Quantum bond vibrations in a C₂₀H₁₄ skeleton with one five-membered ring, one six-membered ring, one seven-membered ring and one eight-membered ring

In a Su–Schrieffer–Heeger model without Coulomb terms, 20 π electrons in all, each of spin ½, move on 20 carbon atoms, bonded along 1–2–3–4–5–6–7–8–9–10–11–12–13–14–15–16–17–1, 4–14, 8–13, 9–20–19–18–10. The one-electron matrix h has −t on each of the 23 bonds, and each t is the coordinate of its own untruncated oscillator, with the potential (t − 1)²/κ and the quantum ω. In units of an unstrained bond's hopping, κ = 0.5 and ω = 0.05. Enclose the ground energy E, counted from the free oscillators' zero-point energy.

Bounds are rounded outwards (lower ones down, upper ones up), and both terms of a bond's energy are rounded so as to lower it. The tables' gaps come from the printed numbers.

At t = 1, det(x + h) = x²⁰ − 23x¹⁸ + 221x¹⁶ − 2x¹⁵ − 1159x¹⁴ + 30x¹³ + 3631x¹² − 178x¹¹ − 6970x¹⁰ + 536x⁹ + 8051x⁸ − 868x⁷ − 5233x⁶ + 730x⁵ + 1644x⁴ − 274x³ − 173x² + 28x + 1. The occupied Hückel levels are −2.487, −2.175, −1.777, −1.643, −1.477, −1.352, −1.141, −0.721, −0.466, −0.201, which give −26.880. A Lewis structure that doubles 1–17, 2–3, 4–5, 6–7, 8–9, 10–18, 11–12, 13–14, 15–16, 19–20, at t = 1.5, gives E ≤ −10·2.5 = −25.

At any geometry the electrons' energy is at least −tr|X|, with X = h − μ, and tr|X| ≤ tr(A + XA⁻¹X)/2 for every matrix A > 0. That is quadratic in the t's, so H lies above a set of softened harmonic oscillators. For μ = 0 and a diagonal A, each atom adds −A/2. A bond gains −ct², with c the mean of 1/A on its two atoms, and its ground energy is −c/(1 − κc) + (ω/2)(√(1 − κc) − 1).
A = 2, as in McClelland's bound, gives E ≥ −20·1 − 23(0.6667 + 0.0034) = −35.4123. Better, take A = 1.9 on the 14 atoms with two bonds and 2.3 on the six atoms with three bonds:
ten bonds of type 2–2: c = 10/19, 1 − κc = 14/19, energy −0.7143 − 0.0036
eight bonds of type 2–3: c = 210/437, 1 − κc = 332/437, energy −0.6326 − 0.0033
five bonds of type 3–3: c = 10/23, 1 − κc = 18/23, energy −0.5556 − 0.0029
So E ≥ −(14·1.9 + 6·2.3)/2 − 10·0.7179 − 8·0.6359 − 5·0.5585 = −35.2587.

From above, relaxing the bonds to t = 1 + κp, with p the bond order, moves the levels to −3.17, −2.79, −2.32, −2.14, −1.91, −1.78, −1.49, −0.92, −0.63, −0.39, at an elastic cost of 4.135. From the unrounded levels, that determinant gives E ≤ −30.978, and mixing in states with one phonon and one electron–hole pair gives E ≤ −31.011 (20 ms). The unrounded levels' HOMO–LUMO gap goes from 0.231 to 0.572. The tables give upper minus lower bound relative to the upper bound's gain over Hückel, here 4.131. The choice A = |X|, with μ at the Fermi level, makes the inequality exact at one geometry. At the relaxed one its diagonal is 1.66, 1.69, 1.63, 1.97, 1.65, 1.72, 1.65, 1.97, 1.97, 2.00, 1.70, 1.70, 1.98, 1.90, 1.65, 1.67, 1.67, 1.61, 1.73, 1.62. The first two rows are worked above, and each later bound is a separate certificate with a full matrix A.
A | E ≥ | gap
a number | −35.4123 | 107%
by number of bonds | −35.2587 | 103%
|X| with every t ≈ 1.29 | no bound: the oscillators are unstable | undefined
|X| at the relaxed geometry | −31.143 | 3.2%
optimized (50 ms) | −31.139 | 3.1%

At the relaxed geometry the comparison potential touches the true one and is convex, so for classical nuclei that geometry is the global minimum (to 10⁻⁶ in energy). The optimized A leaves frequencies of 0.43 to 0.88 times ω. Against the determinant it loses 0.161, 2.1% of that in the potential's minimum and 97.9% in zero-point energy, while the phonon admixture gains 0.033. Uncertified:
bonds | Hückel p | relaxed t | mean t in the lower bound
1–2 | 0.47 | 1.20 | 1.21
1–17 | 0.76 | 1.41 | 1.40
2–3 | 0.79 | 1.42 | 1.41
3–4 | 0.40 | 1.18 | 1.19
4–5 | 0.64 | 1.33 | 1.32
4–14 | 0.52 | 1.27 | 1.26
5–6 | 0.60 | 1.30 | 1.30
6–7 | 0.69 | 1.35 | 1.34
7–8 | 0.55 | 1.28 | 1.28
8–9 | 0.52 | 1.26 | 1.25
8–13 | 0.50 | 1.25 | 1.25
9–10 | 0.48 | 1.24 | 1.24
9–20 | 0.57 | 1.29 | 1.29
10–11 | 0.52 | 1.25 | 1.25
10–18 | 0.59 | 1.30 | 1.30
11–12 | 0.75 | 1.39 | 1.38
12–13 | 0.53 | 1.25 | 1.26
13–14 | 0.54 | 1.28 | 1.27
14–15 | 0.45 | 1.20 | 1.22
15–16 | 0.76 | 1.41 | 1.39
16–17 | 0.48 | 1.21 | 1.22
18–19 | 0.64 | 1.32 | 1.32
19–20 | 0.67 | 1.34 | 1.33

one change | range of relaxed t | E ≥, relaxed A | E ≥, optimized A | E ≤ | gap
ω = 0.03 | as above | −31.077 | −31.076 | −30.998 | 1.9%
ω = 0.3 | as above | −31.963 | −31.859 | −31.145 | 17%
ω = 0.5 | as above | −32.619 | −32.371 | −31.231 | 26%
ω = 1 | as above | −34.259 | −33.521 | −31.399 | 47%
κ = 0.1 | 1.04 to 1.08 | −27.737 | −27.736 | −27.702 | 4.1%
κ = 0.2 | 1.08 to 1.16 | −28.590 | −28.588 | −28.526 | 3.8%
κ = 0.3 | 1.11 to 1.25 | −29.441 | −29.439 | −29.352 | 3.5%
κ = 1.2 | 1.37 to 2.08 | unstable | −37.141 | −36.887 | 2.5%
κ = 1.5 | 1.43 to 2.37 | unstable | −39.772 | −39.437 | 2.7%